Free energy of the spin-½ transverse-field Ising antiferromagnet on the star (3.12.12) lattice at T = 2

The infinite star (3.12.12) lattice has sites A to F in each cell (x,y). The bonds are A–B, A–C, A–F(0,−1), B–C, B–E(−1,0), C–D, D–E, D–F, E–F and their translates, where a bare letter means cell 0. Each site has Pauli matrices X, Y, Z, and H is the sum of XᵢXⱼ over bonds and −(1/2) Zᵢ over sites. Bound f = −T ln tr e^(−H/T) per site.

Bounds are rounded outwards (lower ones down, upper ones up). Gaps and their scale Δ come from the printed numbers, and Δ is rounded up.

Cover the lattice with copies of a tile of N sites. The product of their Gibbs states gives Nf ≤ −T ln tr e^(−H_tile/T) + ⟨cut bonds⟩ (Gibbs–Bogoliubov). For a lower bound, put bonds related by H's symmetries in one class, and divide each coupling in the tile by the share of its class that the tiles keep. H is then the mean of that tiling's symmetric images, and as f is concave in H, Nf is at least the scaled tile's free energy.

The tile 1 = A, 2 = B, 3 = C, 4 = D, 5 = E, 6 = F has the trace e^(2.40) + e^(2.29) + 2e^(2.05) + 2e^(1.90) + e^(1.71) + … ≈ 142.25, and the cut bonds average zero, so f ≤ −1.6525. Scaling 3–4 by 3 makes the trace e^(3.31) + e^(3.28) + 2e^(2.95) + 2e^(2.89) + e^(2.61) + … ≈ 291.6, so f ≥ −1.8918.

Now order the sites by y, then x, then letter. Give each a shield, a few earlier sites, and let h be its bonds to earlier sites plus its field. By strong subadditivity, f is at least the mean over sites of ⟨h⟩ − T[S(site and shield) − S(shield)]. Each term alone is at least −T ln λmax(R), where R is e^(−h/T) traced over the site.
A has the earlier neighbour F(0,−1), and R = 2.321. Its shield then grows by E(−1,0), F(1,−1), F(−1,0).
B has the earlier neighbours A, E(−1,0), and R has eigenvalues 2.063 (×2), 3.160 (×2). Its shield then grows by F(1,−1), F(−1,0).
C has the earlier neighbours B, A, and R has eigenvalues 2.063 (×2), 3.160 (×2). Its shield then grows by F(1,−1), F(−1,0).
D has the earlier neighbour C, and R = 2.321. Its shield then grows by F(1,−1), F(−1,0), F(2,−1).
E has the earlier neighbour D, and R = 2.321. Its shield then grows by F(1,−1), F(2,−1), F(−1,0).
F has the earlier neighbours E, D, and R has eigenvalues 2.063 (×2), 3.160 (×2). Its shield then grows by F(−1,0), F(2,−1).
So −(1/3) ln(2.321 × 3.160 × 3.160 × 2.321 × 2.321 × 3.160) gives f ≥ −2.00. The Markov entropy decomposition instead minimizes that mean over density matrices that agree wherever their images under H's symmetries overlap, with shields grown to k sites. Its gap to the best tiling's f ≤ −1.6525 is given relative to Δ = 0.344, the most that the best lower bound lets f lie below −T ln 2.
k | unknown averages | f ≥ | gap/Δ | time
1 | 20 | −1.7433 | 26% | 0.2 s
2 | 50 | −1.7319 | 23% | 0.2 s
3 | 305 | −1.7302 | 23% | 0.7 s
4 | 1223 | −1.7302 | 23% | 3 s

These are some uncertified averages in the density matrices that attain those bounds, with a dash where none of them holds the sites.
average | k = 1 | k = 2 | k = 4
⟨XX⟩ on A, B | −0.280 | −0.272 | −0.270
⟨XX⟩ on A, F(0,−1) | −0.448 | −0.456 | −0.448
⟨Z⟩ on A | 0.209 | 0.208 | 0.209
⟨XX⟩ on A, E(−1,0) | 0.611 | 0.161 | 0.123
⟨XX⟩ on F(0,−1), E(−1,0) | – | −0.156 | −0.056
⟨XX⟩ on D, F(1,−1) | – | 0.422 | 0.016
⟨XX⟩ on C, F(1,−1) | – | −0.900 | −0.009

For comparison, the high-temperature series −T ln 2 − (7/8)T⁻¹ + (1/3)T⁻² + (49/192)T⁻³ is no bound. It is set beside the bounds on f here.
T | k = 2 ≥ | tiles ≤ | series
8 | −5.650 | −5.628 | −5.649
4 | −2.969 | −2.927 | −2.967
2 | −1.732 | −1.652 | −1.709
1 | −1.234 | −1.097 | −0.980
1/2 | −1.069 | −0.884 | 1.278